Two-photon Rabi model with a Kerr term: can a converged truncation be trusted?

A doublet (σz = ±1, σ₊ = σ₋† = |↑⟩⟨↓|) couples to an untruncated oscillator a. In units of a's quantum,
H = a†a + 6σz + 0.0001a†²a² + 0.55(a² + a†²)(σ₊ + σ₋).
Among the states that H connects to |0,↓⟩ (no quanta), the lowest level seems to settle when a few are kept. Is that plateau the sector's ground energy?

Bounds are rounded outwards (lower ones down, upper ones up). Gaps and percentages come from the printed numbers.

a²σ₊ annihilates |0,↓⟩, and a†²σ₊ and a†²σ₋ alternately generate |0,↓⟩, |2,↑⟩, |4,↓⟩, |6,↑⟩, |8,↓⟩, …. In this chain d(n) = ⟨n|H|n⟩ and β(n) = ⟨n−1|H|n⟩², counting sites from 0.
|4j,↓⟩: d(2j) = 4j − 6 + 0.0001(4j)(4j−1) = 0.0016j² + 3.9996j − 6, β(2j) = 0.3025(4j)(4j−1).
|4j+2,↑⟩: d(2j+1) = (4j+2) + 6 + 0.0001(4j+2)(4j+1) = 0.0016j² + 4.0012j + 8.0002, β(2j+1) = 0.3025(4j+2)(4j+1).
Thus d = −6, 8.0002, −1.9988, 12.003, 2.0056, 16.009, 6.0132, 20.0182, … and β = 0, 0.605, 3.63, 9.075, 16.94, 27.225, 39.93, 55.055, ….

Cut after sites 1, 2, 3, 4, 6 and 8, the chain gives the upper bounds −6.0430811, −6.0460100, −6.0464575, −6.0465269, −6.0465452 and −6.0465464.

Further along, a flat wave of alternating sign has about this energy:
n | (d(n) + d(n+1))/2 | β(n+1) | β(n+2) | mean d minus both √β
2 | 5.0021 | 9.075 | 16.94 | −2.13
4 | 9.0073 | 27.225 | 39.93 | −2.53
10 | 21.0421 | 139.755 | 166.98 | −3.70
20 | 41.1641 | 520.905 | 572.33 | −5.58
40 | 81.6481 | 2009.205 | 2109.03 | −9.10
100 | 205.0201 | 12282.105 | 12527.13 | −17.7
200 | 417.0401 | 48763.605 | 49250.63 | −25.7
400 | 865.0801 | 194326.605 | 195297.63 | −17.7

For any weight q > 0, a link can lower the energy by at most qψ(n)² + (β/q)ψ(n−1)², by a completed square. So H ≥ diag R, with R(n) = d(n) − q(n) − β(n+1)/q(n+1) and q(0) = 0. The weights q(2j) = 0.55(4j) and q(2j+1) = 0.55(4j+2) give
R(2j) = 0.0016j² + 3.9996j − 6 − 0.55(4j) − 0.55(4j+1) = 0.0016j² − 0.4004j − 6.55,
R(2j+1) = 0.0016j² + 4.0012j + 8.0002 − 0.55(4j+2) − 0.55(4j+3) = 0.0016j² − 0.3988j + 5.2502.
So the lowest energy is E ≥ R(250) = −31.6.

Now keep up to 375 sites exact. Positive Schur pivots on those sites prove each lower bound. With S = d(0) − E ≈ 19.3:
last site kept | lower (pivots) | upper (chain cut there) | gap/S | time
46 | −31.6 (tail) | −6.7 | 1.3 | 7 ms
90 | −31.6 (tail) | −12.8 | 0.97 | 10 ms
150 | −31.6 (tail) | −19.2 | 0.64 | 20 ms
219 | −31.60 (tail) | −23.69 | 0.41 | 20 ms
294 | −30.77 (tail) | −25.25 | 0.29 | 20 ms
374 | −25.30161853 | −25.30161827 | 1.3e-8 | 30 ms
(tail): set by the least R further out.

So the plateau is misleading: E lies at least 19.25 below −6.0465464. The last trial state peaks on site 248, |496,↓⟩, with ⟨a†a⟩ ≈ 499 and ⟨σz⟩ ≈ −0.011, where the chain cut after site 8 has ⟨a†a⟩ ≈ 0.0118 and ⟨σz⟩ ≈ −0.993 (uncertified). The first bound is short by 33% of S.